Quenched free energy of a disordered Ising chain in a field

Ising spins ± sit on an infinite chain. A step adds a spin, with weight x if it equals the last one, times u if it is + or v if it is −. Steps are independently of type A with (u, v) = (1, 4) or B with (u, v) = (4, 1), equally likely, and x = 3 throughout. Bound γ = lim ⟨ln Z⟩/N = −βf per step.

Bounds are rounded outwards (lower ones down, upper ones up), as are the least and greatest ratios below. Gaps come from the printed numbers.

The state is the last spin, + or −. From the old state (row) to the new (column), the transfer matrices are A = [3 4; 1 12] and B = [12 1; 4 3].

By Jensen, averaging Z itself bounds γ from above: (1/2)A + (1/2)B = [15 5; 5 15]/2 has the characteristic polynomial λ² − 15λ + 50 and top eigenvalue 10, so γ ≤ 2.3026. Multiplying each type's matrix by some c > 0 only adds ⟨ln c⟩ to γ, but can improve this annealed bound (Morita). Here that gains nothing. Such weights on runs of 2, 3 and 4 steps give 2.2879, 2.28630 and 2.286096. From below, ln Z is convex in the entries' logarithms, so each entry may be replaced by its geometric mean: [6 2; 2 6] has eigenvalue 8.0000, and γ ≥ 2.0794.

End the product of matrices with the column e = (1, 2), which doesn't change γ. A step M after the k steps W multiplies Z by a weighted mean of the ratios of WMe's components to We's, whatever came earlier. So the mean logarithms of the least and greatest ratio bound γ.
k = 0: Ae = (11, 25): 11 to 25/2; Be = (14, 10): 5 to 14. So (1/2) ln 11 + (1/2) ln 5 ≤ γ ≤ (1/2) ln(25/2) + (1/2) ln 14, or 2.003 ≤ γ ≤ 2.583.
k = 1: AAe = (133, 311): 133/11 to 311/25; ABe = (82, 134): 134/25 to 82/11; BAe = (157, 119): 157/14 to 119/10; BBe = (178, 86): 43/5 to 89/7. So (1/4) ln(133/11) + (1/4) ln(134/25) + (1/4) ln(157/14) + (1/4) ln(43/5) ≤ γ ≤ (1/4) ln(311/25) + (1/4) ln(82/11) + (1/4) ln(119/10) + (1/4) ln(89/7), or 2.185 ≤ γ ≤ 2.388.
k = 2: AAAe = (1643, 3865): 12.353 to 12.428; AABe = (782, 1690): 5.434 to 782/133; ABAe = (947, 1585): 947/82 to 11.829; ABBe = (878, 1210): 605/67 to 439/41; BAAe = (1907, 1465): 12.146 to 12.311; BABe = (1118, 730): 730/119 to 7.122; BBAe = (2003, 985): 11.252 to 985/86; BBBe = (2222, 970): 485/43 to 1111/89. The unrounded ratios give 2.251 ≤ γ ≤ 2.322.
k = 3: AAAAe = (20389, 48023): 12.409 to 12.426; AAABe = (9106, 21062): 5.449 to 5.543; AABAe = (9181, 19967): 11.740 to 11.815; AABBe = (7474, 15398): 9.111 to 9.558; ABAAe = (11581, 19487): 12.229 to 12.295; ABABe = (6274, 9878): 6.232 to 6.626; ABBAe = (9949, 13823): 11.331 to 11.424; ABBBe = (10546, 13862): 11.456 to 12.012; BAAAe = (23581, 18167): 12.365 to 12.401; BAABe = (11074, 8198): 5.595 to 5.808; BABAe = (12949, 8543): 11.582 to 11.703; BABBe = (11746, 7142): 9.783 to 10.507; BBAAe = (24349, 12023): 12.156 to 12.207; BBABe = (14146, 6662): 6.763 to 7.063; BBBAe = (25021, 10967): 11.260 to 11.307; BBBBe = (27634, 11798): 12.162 to 12.437. The unrounded ratios give 2.273 ≤ γ ≤ 2.299.

Gaps are relative to the plain annealed bound's excess over the last row's midpoint, 0.0165.
k | sequences | γ ≥ | γ ≤ | gap | time
3 | 16 | 2.273 | 2.299 | 158% | <0.01 s
4 | 32 | 2.2818 | 2.2903 | 52% | <0.01 s
5 | 64 | 2.2846 | 2.2876 | 18% | <0.01 s
6 | 128 | 2.2855 | 2.2866 | 6.7% | <0.01 s
7 | 256 | 2.28588 | 2.28625 | 2.2% | <0.01 s
8 | 512 | 2.28600 | 2.28613 | 0.79% | <0.01 s
10 | 2,048 | 2.286059 | 2.286074 | 0.091% | 0.01 s
12 | 8,192 | 2.2860656 | 2.2860675 | 0.012% | 0.07 s
14 | 32,768 | 2.28606641 | 2.28606664 | 0.0014% | 0.2 s

The periodic chain AB = [52 15; 60 37] grows at 2.1616 per step, below γ. Long pure stretches, with eigenvalues (15 + √97)/2 and (15 + √97)/2, give 2.5197, above γ.